The scattering parameter of the tail 1/r⁵ + 1/r¹⁰ outside a hard core in four dimensions, ℓ = 0, bounded by its Born series

In the continuum in four dimensions, H = −∇² + g v(r) (ħ = 1, mass ½), with v(r) = 1/r⁵ + 1/r¹⁰ outside a hard core at r = 1, where the wavefunction vanishes. At zero energy and ℓ = 0 the radial function R approaches 1 − a/r². How tightly do N Born terms confine a at g = 30 and g = −20, and what changes with v divided by r²?

Bounds are rounded outwards (lower ones down, upper ones up), as is the limit on the eigenvalues x, but coefficients in formulas go to the nearest. Percentages, except shares of μ, come from the printed numbers.

Expand r²R = Σ(−g)ⁿfₙ from the free solution f₀ = r² − 1. Later orders are bounded and solve −fₙ₊₁″ + fₙ₊₁′/r = v fₙ with fₙ₊₁(1) = 0. Then a = 1 + m₀g − m₁g² + m₂g³ − …, with mₙ = fₙ₊₁(∞).

v f₀ = 1/r³ − 1/r⁵ + 1/r⁸ − 1/r¹⁰
f₁ = 11/40 − 1/(3r) + 1/(15r³) − 1/(48r⁶) + 1/(80r⁸)
m₀ = 11/40 = 0.275
v f₁ = 11/(40r⁵) − 1/(3r⁶) + 1/(15r⁸) + 11/(40r¹⁰) − 17/(48r¹¹) + 19/(240r¹³) − 1/(48r¹⁶) + 1/(80r¹⁸)
f₂ = 535991/86486400 − 11/(600r³) + 1/(72r⁴) − 1/(720r⁶) − 11/(3200r⁸) + 17/(4752r⁹) − 19/(34320r¹¹) + 1/(10752r¹⁴) − 1/(23040r¹⁶)
m₁ = 535991/86486400 ≈ 0.006197402
m₂ ≈ 0.0002562015, m₃ ≈ 0.00001143488, m₄ ≈ 5.189467×10⁻⁷, m₅ ≈ 2.364987×10⁻⁸, m₆ ≈ 1.078983×10⁻⁹

These are moments of a positive measure μ on the eigenvalues x of the Birman–Schwinger kernel K = √v (−∇²)⁻¹ √v, and a − 1 = ∫ g dμ/(1 + gx). Here Tr K = 19/240 ≈ 0.079167 and Tr K³ = 177679/1825824000 ≈ 0.000097314, which exceeds each x³, so 0 < x < 1/21. For g > −21, Jensen's inequality for dμ shows that 1 + (11g/40)/(1 + 0.0225360g) is below a for repulsion and above it for attraction. For x dμ it gives a ≤ 1 + 11g/40 − 0.00619740g²/(1 + 0.0413402g). For (1 − 21x)dμ, whose mean is (m₁ − 21m₂)/(m₀ − 21m₁) ≈ 0.00564131, it gives a ≥ 1 + 0.164321g/(1 + 0.00564131g) + 0.110679g/(1 + g/21). With m₀m₂ − m₁² ≈ 0.000032048, m₀m₃ − m₁m₂ ≈ 1.5568×10⁻⁶ and m₁m₃ − m₂² ≈ 5.2273×10⁻⁹, the two-point Gauss rule sharpens the first formula to 1 + (11g/40 + 0.00716153g²)/(1 + 0.0485779g + 0.000163111g²). Decimals are shown rounded, while these formulas, the Born sums and the bounds use unrounded ones. The tables use such rules for N moments, fixing nodes at the ends of the range as needed (Radau, Lobatto), and gaps are relative to a − 1 as found by direct integration.

At g = 30 the series diverges, its radius being below m₁/m₂ ≈ 24.19:
N | Born sum | lower | upper | gap
1 | 9.250 | 4.39 | 9.25 | 86%
2 | 3.672 | 5.92 | 6.96 | 18%
3 | 10.59 | 6.583 | 6.77 | 3.3%
4 | 1.328 | 6.643 | 6.682 | 0.69%
5 | 13.94 | 6.6519 | 6.6594 | 0.13%
6 | −3.303 | 6.658001 | 6.65871 | 0.013%
7 | 20.29 | 6.658047 | 6.6581030 | 0.00099%
Direct integration (uncertified) gives 6.6580980, so the upper bound has 61% of the slack at N = 4.

At g = −20 the sector has no bound state, since 20 < 21:
N | Born sum | lower | upper | gap
1 | −4.500 | −114.5 | −4.5 | 356%
2 | −6.979 | −56.6 | −9.0 | 154%
3 | −9.029 | −49.2 | −18.8 | 98%
4 | −10.86 | −45.8 | −27.1 | 61%
5 | −12.52 | −41.4 | −29.61 | 38%
6 | −14.03 | −33.2 | −29.857 | 11%
7 | −15.41 | −30.19 | −29.87502 | 1.0%
Direct integration (uncertified) gives −29.87580, so the four-term sum misses by 62% and the Gauss rule by 9.0%.

With v divided by r²:
v f₀ = 1/r⁵ − 1/r⁷ + 1/r¹⁰ − 1/r¹²
f₁ = 71/1680 − 1/(15r³) + 1/(35r⁵) − 1/(80r⁸) + 1/(120r¹⁰)
m₀ = 71/1680 ≈ 0.04226190
m₁ ≈ 0.0006873863, m₂ ≈ 0.00001484660, m₃ ≈ 3.341974×10⁻⁷
Now Tr K = 31/840 ≈ 0.036905 and Tr K² = 14737/26389440 ≈ 0.00055844, so 0 < x < 1/42. For g > −42, 1 + 0.0167435g/(1 + 0.00476632g) + 0.0255184g/(1 + g/42) ≤ a ≤ 1 + 71g/1680 − 0.000687386g²/(1 + 0.0215986g). At g = 30 that is 1.8860 ≤ a ≤ 1.8925, around the integrated 1.88896, a gap of 0.73% instead of 3.3%. The Gauss rule 1 + (71g/1680 + 0.000381387g²)/(1 + 0.0252893g + 0.0000600281g²) gives a ≥ 1.88878. Numerically, the largest x is 1/43.94 instead of 1/21.91, and its share of μ 67% instead of 43%.